Moment hierarchy for the spin-1/2 Heisenberg model on a modulated square lattice, J = (0.2, 0.3, 1, 0.5)

Spins 1/2 sit on an infinite square lattice with a periodic pattern of couplings. Its 2D cell has eight sites (A1, A2, B1 to B4, C, D), and B3(0,1) is B3 shifted by (0,1) cells. Each cell's 16 bonds form four symmetry classes:
class 1, J₁ = 0.2: A1–B2, A1–B3(0,1), A2–B1, A2–B4 (making three-site paths)
class 2, J₂ = 0.3: B1–C, B2–C, B3–C, B4–C(−1,0) (making four-arm stars)
class 3, J₃ = 1: B1–D(0,1), B2–D(1,1), B3–D, B4–D (making four-arm stars)
class 4, J₄ = 0.5: A1–B1, A1–B4(1,1), A2–B2(−1,0), A2–B3 (making three-site paths)
H = Σ J Sᵢ·Sⱼ counts each bond once, with ħ = 1. Bound the ground-state energy per site, e.

Bounds and proved ranges are rounded outwards (lower ends down, upper ends up), and a tiny safety margin can shift even round values. Gaps and percentages come from the printed numbers.

Let c₁, c₂, c₃, c₄ be the means of ⟨S·S⟩ over each class. Then e = 0.1 c₁ + 0.15 c₂ + 0.5 c₃ + 0.25 c₄. Squares give a first bound. Their four-spin terms cancel by S×S = iS, and an unbonded pair is given its extreme S·S.
Let S be A1's spin, and L₁ the sum over B2, B3(0,1) and L₄ the sum over B1, B4(1,1). For U = −2.2 S − 0.2 L₁ − 0.5 L₄ + iS×(0.4 L₁ + L₄) and V = 1.1 + S·(0.4 L₁ + L₄),
  0 ≤ U†·U + V² = 4.84 + 3.2 S·L₁ + 6.8 S·L₄ + 0.16 L₁² + 0.8 L₁·L₄ + L₄².
On average S·L₁ = 2c₁, S·L₄ = 2c₄, L₁² ≤ 2, L₁·L₄ ≤ 1 and L₄² ≤ 2, so 6.4 c₁ + 13.6 c₄ ≥ −7.96.
Let S be B1's spin, and L₁ the spin of A2, L₂ the spin of C, L₃ the spin of D(0,1) and L₄ the spin of A1. For U = −2.3 S − 0.2 L₁ − 0.4 L₂ − 0.4 L₃ − 0.5 L₄ + iS×(0.3 L₁ + 0.8 L₂ + 0.8 L₃ + L₄) and V = 1.1 + S·(0.3 L₁ + 0.8 L₂ + 0.8 L₃ + L₄),
  0 ≤ U†·U + V² = 5.1775 + 2.75 S·L₁ + 6S·L₂ + 6S·L₃ + 7.1 S·L₄ + 0.1075 L₁² + 0.52 L₁·L₂ + 0.52 L₁·L₃ + 0.65 L₁·L₄ + 0.64 L₂² + 1.28 L₂·L₃ + 1.6 L₂·L₄ + 0.64 L₃² + 1.6 L₃·L₄ + L₄².
On average S·L₁ = c₁, S·L₂ = c₂, S·L₃ = c₃, S·L₄ = c₄, L₁² = 0.75, L₁·L₂ ≤ 0.25, L₁·L₃ ≤ 0.25, L₁·L₄ ≤ 0.25, L₂² = 0.75, L₂·L₃ ≤ 0.25, L₂·L₄ ≤ 0.25, L₃² = 0.75, L₃·L₄ ≤ 0.25 and L₄² = 0.75, so 2.75 c₁ + 6c₂ + 6c₃ + 7.1 c₄ ≥ −8.510625.
Let S be D's spin, and L₃ the sum over B1(0,−1), B2(−1,−1), B3, B4. For U = −3S − 0.5 L₃ + iS×L₃ and V = 1.5 + S·L₃,
  0 ≤ U†·U + V² = 9 + 10S·L₃ + L₃².
On average S·L₃ = 4c₃ and L₃² ≤ 6, so 40c₃ ≥ −15.
Multiplying by 0.005331, 0.025 and 0.00875 and adding gives e ≥ −0.38646 + R, with the remainder R = −0.00287 c₁ − 0.000002 c₄ (rounded away from zero). Since c₁ ≤ 1/4 and c₄ ≤ 1/4, R ≥ −0.00072. So e ≥ −0.3872.

Any state bounds e from above. These repeat a unit along the given cell vectors, perhaps with commuting or disjoint gates on top, so that interval arithmetic can evaluate them on the infinite lattice.
optimized unit | repeated by | e ≤
eight unentangled spins | (1,0) (0,1) | −0.25 + 10⁻⁶
eight spins with 16 commuting gates exp(−iθSᶻSᶻ), one a bond, in local axes | (1,0) (0,1) | −0.3305
one 16-site cluster | (1,1) (1,−1) | −0.3273
one 16-site cluster joined by three 4-site gates | (1,1) (1,−1) | −0.3405

The matrix ⟨P†Q⟩ over any list of operators is positive semidefinite in every state. A ground state averaged over symmetries keeps its energy, so entries can be equated under translations and 4 point operations, and many vanish or coincide by spin symmetries and time reversal. Optimizing over the remaining entries, or moments, is a semidefinite program, whose dual certificate is verified in interval arithmetic. Lists are centred on A1, B1, C and D, with 1 included, and reach is the sum of an operator's sites' distances from the centre, in bonds. For example, with A1, B2, B1 as sites 0 to 2, the matrix's real part, summed over components, includes
P \ Q | S₀ | S₁ | S₂ | iS₀×S₁ | iS₀×S₂
S₀ | 3/4 | c₁ | c₄ | −c₁ | −c₄
S₁ | c₁ | 3/4 | ⟨S₁·S₂⟩ | c₁ | 0
S₂ | c₄ | ⟨S₁·S₂⟩ | 3/4 | 0 | c₄
iS₀×S₁ | −c₁ | c₁ | 0 | 3/8 − (1/2)c₁ | (1/2)⟨S₁·S₂⟩
iS₀×S₂ | −c₄ | 0 | c₄ | (1/2)⟨S₁·S₂⟩ | 3/8 − (1/2)c₄

rung | operators added (how many at each centre) | moments | e ≥ | relative gap to −0.3405 | uncertified c₁, c₂, c₃, c₄ | seconds
1 | Sᵢ to reach 1 (5+5+5+5) | 14 | −0.7501 | 120% | −0.75, −0.75, −0.75, −0.75 | <0.1
2 | Sᵢ to reach 3 (25+25+25+25) | 96 | −0.7501 | 120% | −0.75, −0.75, −0.75, −0.75 | <0.1
3 | Sᵢ·Sⱼ on bonds to reach 3 (16+16+16+16) | 182 | −0.5001 | 47% | −0.50, −0.50, −0.50, −0.50 | <0.1
4 | Sᵢ×Sⱼ on bonds to reach 3 (16+16+16+16) | 348 | −0.3679 | 8.0% | −0.26, −0.34, −0.37, −0.42 | 0.1
5 | rank-2 SᵢSⱼ on bonds to reach 3 (16+16+16+16) | 348 | −0.3679 | 8.0% | −0.26, −0.34, −0.37, −0.42 | 0.2
6 | products of spins two steps apart to reach 2 (42+42+42+42) | 910 | −0.3621 | 6.3% | −0.25, −0.34, −0.36, −0.43 | 0.7
7 | three-spin products to reach 2 (24+24+24+24) | 1030 | −0.3609 | 6.0% | −0.26, −0.34, −0.36, −0.42 | 0.7
8 | Sᵢ to reach 4 (41+41+41+41); Sᵢ·Sⱼ on bonds to reach 5 (36+36+36+36); Sᵢ×Sⱼ on bonds to reach 5 (36+36+36+36); rank-2 SᵢSⱼ on bonds to reach 5 (36+36+36+36); three-spin products to reach 4 (88+88+88+88) | 4214 | −0.3569 | 4.8% | −0.26, −0.33, −0.36, −0.41 | 28
Rank 2 is the symmetric traceless part of the tensor product, and pairs two steps apart get all three products. Three-spin products live on connected triples, as Sᵢ(Sⱼ·Sₖ) and Sᵢ·(Sⱼ×Sₖ). The levels of a three-arm star require 2c₁ + c₄ ≥ −1.25, but rungs 1, 2 and 3 have −2.25, −2.25 and −1.50. Rung 4 has −0.94.

Starting from rung 7's −0.3609, each group of operators is either dropped or extended by one shell, and the extensions' gains were used to choose rung 8:
operators | e ≥ if dropped | next reach (how many) | moments | e ≥ if extended
Sᵢ | −0.3695 | 4 (41+41+41+41) | 1674 | −0.3600
Sᵢ·Sⱼ on bonds | −0.3610 | 5 (36+36+36+36) | 1408 | −0.3608
Sᵢ×Sⱼ on bonds | −0.3666 | 5 (36+36+36+36) | 1786 | −0.3591
rank-2 SᵢSⱼ on bonds | −0.3609 | 5 (36+36+36+36) | 2164 | −0.3609
products of spins two steps apart | −0.3649 | 4 (138+138+138+138) | 3026 | −0.3599
three-spin products | −0.3621 | 3 (72+72+72+72) | 1462 | −0.3593
Dropping Sᵢ costs most, 0.0086 or 42% of that rung's gap. Of the extensions that were run, that of Sᵢ×Sⱼ on bonds gains most, 0.0018 or 8.8% of that rung's gap. Adding Sᵢ·Sⱼ on bonds gained 0.25 at first, but only 0.0001 of that is lost by dropping them now.

Rung 8 raises the −0.3872 worked out above to −0.3569, with a separate certificate that isn't printed. So −0.3569 ≤ e ≤ −0.3405, which is 0.0905 to 0.1069 below the unentangled state's −0.25. Quantum Monte Carlo on 800 sites at temperature 1/40 gives an uncertified −0.3455 ± 0.0001, 70% of the way from the lower bound to the upper. Minimizing and maximizing a mean under rung 7 and e ≤ −0.3405 bounds it too.
symmetry-averaged mean | rung 8, uncertified | best trial state | proved range
c₁ | −0.261 | −0.227 | −0.413 to −0.064
c₂ | −0.327 | −0.296 | −0.372 to −0.160
c₃ | −0.358 | −0.353 | not run
c₄ | −0.410 | −0.387 | −0.490 to −0.268
S·S on A1–C (2 steps) | 0.215 | not run | ≥ 0.017
S·S on A1–D(0,1) (2 steps) | 0.197 | not run | 0.080 to 0.246
S·S on A1–B3 (3 steps) | −0.179 | not run | −0.402 to 0.153
S·S on A1–B1(1,0) (3 steps) | −0.204 | not run | not run
S·S on A1–A1(1,0) (4 steps) | 0.197 | not run | not run

At other values of J₂, rung 7 and a state with commuting gates, its repeating unit and angles chosen afresh for each row, give these bounds, beside the rung's uncertified means:
J₂ | e ≥ | e ≤ | relative gap | c₁ | c₂ | c₃ | c₄ | S·S on A1–C
−0.3 | −0.3451 | −0.3236 | 6.6% | −0.26 | 0.21 | −0.36 | −0.42 | −0.22
−0.1 | −0.3252 | −0.3019 | 7.7% | −0.26 | 0.19 | −0.36 | −0.43 | −0.17
0.1 | −0.3289 | −0.3029 | 8.6% | −0.25 | −0.29 | −0.36 | −0.43 | 0.20
0.5 | −0.3953 | −0.3610 | 9.5% | −0.26 | −0.35 | −0.36 | −0.41 | 0.21
0.7 | −0.4304 | −0.3929 | 9.5% | −0.26 | −0.35 | −0.36 | −0.41 | 0.21
1.1 | −0.5014 | −0.4591 | 9.2% | −0.27 | −0.36 | −0.36 | −0.40 | 0.21